Gap at charge neutrality of a Dirac cone in a hexagonal superlattice with plane group p31m

In the infinite plane, H = σ·p + U + mσz with p = −i∇ and

U = 0.2 C₁ + 0.05 C₃
m = 0.1 + 0.1 C₂
C₁ = cos x + cos y + cos(x − y)
C₂ = sin(2x − y) − sin(x − 2y) − sin(x + y)
C₃ = cos 2x + cos 2y + cos(2x − 2y)

The coordinates are the phases of the reciprocal basis vectors b₁ and b₂, the second anticlockwise of the first, and energies are in units of ħ|b₁| times the cone's velocity. Reciprocal vectors G = (h, j) have integer entries, and |G|² = h² + hj + j². Number the bands in order as …, −1, 1, …, continuing from the bare cones. Bound Δ = min E₁(k) − max E₋₁(k).

Bounds, including those on ‖W‖ and |k| below, are rounded outwards (lower ones down, upper ones up). Percentages and bounds on Δ come from the printed numbers.

Subdivision bounds the two entries of W = U + mσz: −0.28 ≤ 0.1 + 0.2 C₁ + 0.1 C₂ + 0.05 C₃ ≤ 0.86 and −0.48 ≤ −0.1 + 0.2 C₁ − 0.1 C₂ + 0.05 C₃ ≤ 0.66. So ‖W‖ ≤ 0.86.

H has no lowest level, so a truncated matrix A gives no bound by itself. In the window |E| < 0.55, and for |k| ≤ 0.578, an omitted wave keeps a margin d = |G| − 0.578 − 0.86 − 0.55. If every d is positive, the omitted block of H − E has an inverse between ±1/d, even while W is being switched on. So by the Schur complement, with N states kept, bands −1 and 1 lie between levels N/2 and N/2 + 1 of A − R and the same levels of A + R, where R = Σ W|p⟩⟨p|W/d over the omitted states. A bound counts only if it falls inside the window. Where a coarse search puts the edges:

states | least d | E₋₁ at Γ, in A | certified | E₁ at Γ, in A | certified
14 | (√3 − 0.578) − 1.41 ≈ −0.26 | −0.0837 | no bound | 0.0930 | no bound
38 | (√7 − 0.578) − 1.41 ≈ 0.66 | −0.0797 | [−0.0806, −0.0787] | 0.0931 | [0.0926, 0.0937]
86 | (√13 − 0.578) − 1.41 ≈ 1.62 | −0.07958 | [−0.07959, −0.07957] | 0.09319 | [0.09318, 0.09320]

In A, E₋₁ is too low with 14 or 38 states, and E₁ is too low with 14 or 38 states. The lattice's symmetries, with the spin turned to match and time reversed for each reflection, leave 1/6 of the zone, a quadrilateral with corners Γ = (0, 0), M = (1/2, 0), M′ = (0, 1/2) and K = (1/3, 1/3).

k | bare cones | E₋₁ | E₁
Γ | 0, 0 | [−0.080, −0.079] | [0.093, 0.094]
M | −0.50, 0.50 | [−0.431, −0.429] | [0.461, 0.463]
K | −0.58, 0.58 | [−0.460, −0.459] | [0.472, 0.473]

A is affine in k. On a triangle, the top Ritz value of A + R in the centre's states up to band −1 is convex, and so greatest at a corner. Six triangles give E₋₁ ≤ −0.032:

corners | top Ritz value there
Γ, (0, 1/4), (1/6, 1/6) | −0.032, −0.228, −0.259
Γ, (1/4, 0), (1/6, 1/6) | −0.032, −0.228, −0.259
(0, 1/4), M′, (1/6, 1/6) | −0.235, −0.423, −0.252
(1/6, 1/6), M′, K | −0.264, −0.409, −0.444
(1/6, 1/6), M, K | −0.264, −0.409, −0.444
(1/4, 0), M, (1/6, 1/6) | −0.235, −0.423, −0.252

For E₁, add to A − R a large multiple of the projector on the centre's states up to band −1. By its rank, the least eigenvalue is still at most the level that bounds E₁. That is concave, and so least at a corner. Six triangles give E₁ ≥ 0.045:

corners | least eigenvalue there
Γ, (0, 1/4), (1/6, 1/6) | 0.045, 0.243, 0.275
Γ, (1/4, 0), (1/6, 1/6) | 0.045, 0.243, 0.275
(0, 1/4), M′, (1/6, 1/6) | 0.250, 0.454, 0.267
(1/6, 1/6), M′, K | 0.279, 0.439, 0.454
(1/6, 1/6), M, K | 0.279, 0.439, 0.454
(1/4, 0), M, (1/6, 1/6) | 0.250, 0.455, 0.267

Conversely, E₋₁ ≥ −0.07959 at Γ and E₁ ≤ 0.09320 there too, so Δ ≤ 0.17279. The slack is the distance to that, as a share of its size. Now bisect the worst cell repeatedly, each half keeping its parent's bound if that is better.

triangles | max E₋₁ ≤ | min E₁ ≥ | Δ ≥ | slack | time
6 + 6 | −0.032 | 0.045 | 0.077 | 55% | 0.1 s
24 + 24 | −0.07925 | 0.09286 | 0.17211 | 0.39% | 0.5 s

So 0.17211 ≤ Δ ≤ 0.17279. Discarding the cells whose bounds rule them out puts the maximum within 0.016 of Γ and the minimum within 0.016 of Γ, up to symmetry.